Is there a gap in a chain of 4 species with biased exchange?

Each site of an infinite chain has the states |0⟩, |1⟩, |2⟩, |3⟩, and H = Σhᵢ, where hᵢ acts on 2 consecutive sites as P₁ + P₂ + P₃ + 2P₄ + 2P₅ + P₆ + (1/4)P₇, with orthogonal projectors on
P₁: |01⟩ − 3|10⟩
P₂: |02⟩ − 4|20⟩
P₃: |03⟩ − 2|30⟩
P₄: 2|12⟩ − 3|21⟩
P₅: |13⟩ − 2|31⟩
P₆: |23⟩ − 4|32⟩
P₇: |33⟩
Bound Δ, the infimum of the positive spectrum over all finite defects and domain walls between zero-energy states.

All bounds are rounded outwards (lower ones down, upper ones up). The percentage after “at least” comes from the printed bounds, and is rounded down.

The moves conserve the counts N(1), N(2) and N(3). Up to period 3, the repeating patterns on which no term acts are 0, 1 and 2.

Upper bounds. H maps a finite defect in such patterns only to other shapes and positions of it, and any positive level among these is at least Δ (z is the Bloch phase per step, tried at ±1). A search of hundreds of defects for low levels gave these examples:
- …000 1 000… only hops, in steps of 1. On it 10H = 10 − 3z − 3z⁻¹. At z = 1 this is 2/5.
- …000 3 000… only hops, in steps of 1. On it 5H = 5 − 2z − 2z⁻¹. At z = 1 this is 1/5.
- …111 2 111… only hops, in steps of 1. On it 13H = 26 − 12z − 12z⁻¹. At z = 1 this is 2/13.

On 3 sites, h₁+h₂ splits the strings on which it acts into connected classes. Those with the lowest nonzero levels are:
003 030 300: [[1,−2,0], [−2,5,−2], [0,−2,4]]/5, eigenvalues 0, 3/5, 7/5
013 031 103 130 301 310: [[5,−8,−3,0,0,0], [−8,18,0,0,−4,0], [−3,0,11,−4,0,0], [0,0,−4,12,0,−8], [0,−4,0,0,9,−3], [0,0,0,−8,−3,25]]/10, characteristic polynomial x(1250x⁵ − 10000x⁴ + 29525x³ − 39800x² + 24417x − 5502), eigenvalues 0, 0.602, 0.779, 1.40, 2.28, …
023 032 203 230 302 320: [[10,−20,−20,0,0,0], [−20,97,0,0,−34,0], [−20,0,97,−34,0,0], [0,0,−34,73,0,−20], [0,−34,0,0,73,−20], [0,0,0,−20,−20,160]]/85, characteristic polynomial x(x − 2)(289x² − 578x + 237)², eigenvalues 0, (17 − 2√13)/17 (×2), (17 + 2√13)/17 (×2), 2
033 303 330: [[9,−8,0], [−8,20,−8], [0,−8,21]]/20, characteristic polynomial 400x³ − 1000x² + 661x − 93, eigenvalues 0.192, 0.804, 1.50
133 313 331: [[13,−16,0], [−16,40,−16], [0,−16,37]]/20, characteristic polynomial 400x³ − 1800x² + 1969x − 322, eigenvalues 0.198, 1.41, 2.90
233 323 332: [[21,−16,0], [−16,68,−16], [0,−16,81]]/68, characteristic polynomial 4624x³ − 11560x² + 8125x − 1317, eigenvalues 0.231, 0.902, 1.37
333: 1/2

Lower bounds. Let εₘ be the least nonzero level of m consecutive terms with open ends. Terms more than 1 apart commute, so their products are ≥ 0, and ‖h‖ ≤ 2. Squaring the block and adding its translates, as Knabe did, then gives Δ ≥ (mεₘ − 2)/(m − 1), which no length below makes positive. A semidefinite program also finds a γ for which H² − γH splits into positive m-term pieces and positive distant products, so Δ ≥ γ.
m | largest matrix | εₘ ≥ | in the class of | unknowns in the program | γ | seconds
2 | 6 | 0.1923 | 033 | 7 | 0.153846 | 0.07
3 | 24 | 0.1733 | 0033 | – | not run | 0.02
4 | 60 | 0.1657 | 00033 | – | not run | 0.06
5 | 180 | 0.1623 | 000033 | – | not run | 0.3

A short certificate, checked exactly, is M = {h₁,h₂} + ΣᵢΣ_P aᵢ(P) g(P) Pᵢ ≥ 0, where h = Σg(P) P:
projector | g | a₁, a₂ | g − Σa
P₁, P₂ | 1 | 1/2, 9/26 | 2/13
P₃ | 1 | 1/3, 20/39 | 2/13
P₄ | 2 | 12/13, 12/13 | 2/13
P₅ | 2 | 2/3, 46/39 | 2/13
P₆ | 1 | 1/4, 31/52 | 2/13
P₇ | 1/4 | −1/2, 31/52 | 2/13
The anticommutators have total weight 1 at distance 1, as in H², and farther terms commute and have products ≥ 0. So the translates of M add up to at most H² − (2/13)H, and Δ ≥ 2/13. On the tightest classes of connected states on which a term acts, M is
001 010 100 (and 1 more with this spectrum): [[45,−174,117], [−174,704,−546], [117,−546,585]]/1300, characteristic polynomial x(32500x² − 33350x + 2457), eigenvalues 0, 0.0799, 0.946
003 030 300: [[100,−278,156], [−278,777,−442], [156,−442,260]]/975, characteristic polynomial x(24375x² − 28425x + 224), eigenvalues 0, 0.00793, 1.16
012 021 102 120 201 210: eigenvalues 0, 0.117, 0.274, 0.863, 2.38, …
013 031 103 130 301 310: [[2347,−4616,−1287,468,1248,0], [−4616,10116,936,0,−3172,468], [−1287,936,3559,−2828,0,1248], [468,0,−2828,5136,936,−7384], [1248,−3172,0,936,1799,−3213], [0,468,1248,−7384,−3213,16607]]/3900, eigenvalues 0, 0.0303, 0.0543, 1.24, 3.36, …
023 032 203 230 302 320: eigenvalues 0, 0.00920, 0.0430, 1.27, 1.31, …
033 303 330: eigenvalues 0.00929, 0.266, 1.42
112 121 211 (and 1 more with this spectrum): [[96,−240,144], [−240,600,−360], [144,−360,216]]/169, eigenvalues 0 (×2), 912/169
113 131 311: [[460,−1232,624], [−1232,3348,−1768], [624,−1768,1040]]/975, eigenvalues 0, 0.101, 4.87
123 132 213 231 312 321: eigenvalues 0, 0.0407, 0.320, 1.85, 4.97, …
133 313 331: eigenvalues 0.0341, 0.542, 5.42
223 232 322: [[527,−2316,832], [−2316,10317,−4212], [832,−4212,3536]]/15028, eigenvalues 0, 0.104, 0.853
233 323 332: eigenvalues 0.0749, 0.253, 1.15

The certificate meets the last defect's level, so Δ = 2/13 exactly. The level ε₅ exceeds Δ by at least 5.4%.